Moment hierarchy for the spin-1/2 Heisenberg model on the checkerboard lattice, J = (1, 1)

Spins 1/2 sit on the infinite checkerboard lattice (a square lattice with both diagonals in every other square). Its 2D cell has two sites (A1, A2), and A2(1,0) is A2 shifted by (1,0) cells. Each cell's six bonds form two symmetry classes:
class 1, J₁ = 1: A1–A2, A1–A2(1,0), A1–A2(0,1), A1–A2(1,1) (making a connected net)
class 2, J₂ = 1: A1–A1(0,1), A2–A2(1,0) (making chains)
H = Σ J Sᵢ·Sⱼ counts each bond once, with ħ = 1. Bound the ground-state energy per site, e.

Bounds and proved ranges are rounded outwards (lower ends down, upper ends up), and a tiny safety margin can shift even round values. Gaps and percentages come from the printed numbers.

Let c₁, c₂ be the means of ⟨S·S⟩ over each class. Then e = 2c₁ + c₂. Squares give a first bound. Their four-spin terms cancel by S×S = iS, and an unbonded pair is given its extreme S·S.
Let S be A1's spin, and L₁ the sum over A2, A2(1,0), A2(0,1), A2(1,1) and L₂ the sum over A1(0,1), A1(0,−1). For U = −3S − 0.5 L₁ − 0.5 L₂ + iS×(L₁ + L₂) and V = 1.5 + S·(L₁ + L₂),
  0 ≤ U†·U + V² = 9 + 10S·L₁ + 10S·L₂ + L₁² + 2L₁·L₂ + L₂².
On average S·L₁ = 4c₁, S·L₂ = 2c₂, L₁² ≤ 5 + 4c₂, L₁·L₂ ≤ 1 + 4c₁ and L₂² ≤ 2, so 48c₁ + 24c₂ ≥ −18.
Multiplying by 1/24 gives e ≥ −0.7500.

Any state bounds e from above. These repeat a unit along the given cell vectors, perhaps with commuting or disjoint gates on top, so that interval arithmetic can evaluate them on the infinite lattice.
optimized unit | repeated by | e ≤
two unentangled spins | (1,0) (0,1) | −0.25 + 10⁻⁶
two spins with 6 commuting gates exp(−iθSᶻSᶻ), one a bond, in local axes | (1,0) (0,1) | −0.4331
one 16-site cluster | (2,−2) (1,3) | −0.4628
one 16-site cluster joined by three 4-site gates | (2,−2) (1,3) | −0.4979

The matrix ⟨P†Q⟩ over any list of operators is positive semidefinite in every state. A ground state averaged over symmetries keeps its energy, so entries can be equated under translations and 8 point operations, and many vanish or coincide by spin symmetries and time reversal. Optimizing over the remaining entries, or moments, is a semidefinite program, whose dual certificate is verified in interval arithmetic. The list is centred on A1, with 1 included, and reach is the sum of an operator's sites' distances from the centre, in bonds. For example, with A1, A2, A1(0,1) as sites 0 to 2, the matrix's real part, summed over components, includes
P \ Q | S₀ | S₁ | S₂ | iS₀×S₁ | iS₀×S₂
S₀ | 3/4 | c₁ | c₂ | −c₁ | −c₂
S₁ | c₁ | 3/4 | ⟨S₁·S₂⟩ | c₁ | 0
S₂ | c₂ | ⟨S₁·S₂⟩ | 3/4 | 0 | c₂
iS₀×S₁ | −c₁ | c₁ | 0 | 3/8 − (1/2)c₁ | (1/2)⟨S₁·S₂⟩
iS₀×S₂ | −c₂ | 0 | c₂ | (1/2)⟨S₁·S₂⟩ | 3/8 − (1/2)c₂

rung | operators added (how many) | moments | e ≥ | relative gap to −0.4979 | uncertified c₁, c₂ | seconds
1 | Sᵢ to reach 1 (7) | 6 | −0.7501 | 51% | −0.25, −0.25 | <0.1
2 | Sᵢ to reach 4 (79) | 63 | −0.7501 | 51% | −0.24, −0.27 | <0.1
3 | Sᵢ·Sⱼ on bonds to reach 4 (52) | 145 | −0.6354 | 28% | −0.21, −0.21 | <0.1
4 | Sᵢ×Sⱼ on bonds to reach 5 (86) | 422 | −0.5697 | 14% | −0.20, −0.17 | 0.5
5 | rank-2 SᵢSⱼ on bonds to reach 4 (52) | 422 | −0.5697 | 14% | −0.20, −0.17 | 0.4
6 | products of spins two steps apart to reach 2 (75) | 950 | −0.5675 | 14% | −0.20, −0.17 | 1
7 | three-spin products to reach 2 (60) | 1355 | −0.5432 | 9.1% | −0.22, −0.11 | 3
8 | three-spin products to reach 5 (428) | 6862 | −0.5374 | 7.9% | −0.22, −0.10 | 120
Rank 2 is the symmetric traceless part of the tensor product, and pairs two steps apart get all three products. Three-spin products live on connected triples, as Sᵢ(Sⱼ·Sₖ) and Sᵢ·(Sⱼ×Sₖ).

Starting from rung 7's −0.5432, each group of operators is either dropped or extended by one shell, and the extensions' gains were used to choose rung 8:
operators | e ≥ if dropped | next reach (how many) | moments | e ≥ if extended
Sᵢ | −0.5577 | 5 (119) | 1726 | −0.5432
Sᵢ·Sⱼ on bonds | −0.5433 | 5 (86) | 1503 | −0.5431
Sᵢ×Sⱼ on bonds | −0.5664 | 6 (116) | 1599 | −0.5432
rank-2 SᵢSⱼ on bonds | −0.5432 | 5 (86) | 1503 | −0.5432
products of spins two steps apart | −0.5434 | 3 (207) | 1964 | −0.5426
three-spin products | −0.5675 | 3 (140) | 1606 | −0.5381
Dropping three-spin products costs most, 0.0243 or 54% of that rung's gap. Of the extensions that were run, that of three-spin products gains most, 0.0051 or 11% of that rung's gap. Adding Sᵢ·Sⱼ on bonds gained 0.1147 at first, but only 0.0001 of that is lost by dropping them now.

Rung 8 raises the −0.7500 worked out above to −0.5374, with a separate certificate that isn't printed. So −0.5374 ≤ e ≤ −0.4979, which is 0.2479 to 0.2874 below the unentangled state's −0.25. Diagonalizing 20 sites with periods (3,−1) (1,3) gives an uncertified −0.5240. Minimizing and maximizing a mean under rung 7 and e ≤ −0.4979 bounds it too.
symmetry-averaged mean | rung 8, uncertified | best trial state | proved range
c₁ | −0.219 | −0.246 | −0.345 to −0.025
c₂ | −0.099 | −0.006 | −0.448 to 0.191
S·S on A1–A1(1,0) (2 steps) | 0.088 | not run | −0.199 to 0.213
S·S on A1–A1(1,1) (2 steps) | 0.020 | not run | −0.196 to 0.192
S·S on A1–A1(2,0) (3 steps) | 0.005 | not run | ≥ −0.369
S·S on A1–A2(−1,−1) (3 steps) | −0.023 | not run | ≥ −0.314
S·S on A1–A1(2,2) (4 steps) | 0.028 | not run | not run

At other values of the spin S, rung 7 and a state with commuting gates, its repeating unit and angles chosen afresh for each row, give these bounds, beside the rung's uncertified means, all divided by S²:
S | e/S² ≥ | e/S² ≤ | relative gap | c₁ | c₂ | S·S on A1–A1(1,0)
1 | −1.6153 | −1.3534 | 19% | −0.61 | −0.40 | 0.19
3/2 | −1.4154 | −1.2318 | 15% | −0.53 | −0.35 | 0.19
2 | −1.3140 | −1.1722 | 12% | −0.49 | −0.32 | 0.20
5/2 | −1.2526 | −1.1370 | 10% | −0.47 | −0.31 | 0.21
3 | −1.2115 | −1.1136 | 8.8% | −0.46 | −0.30 | 0.21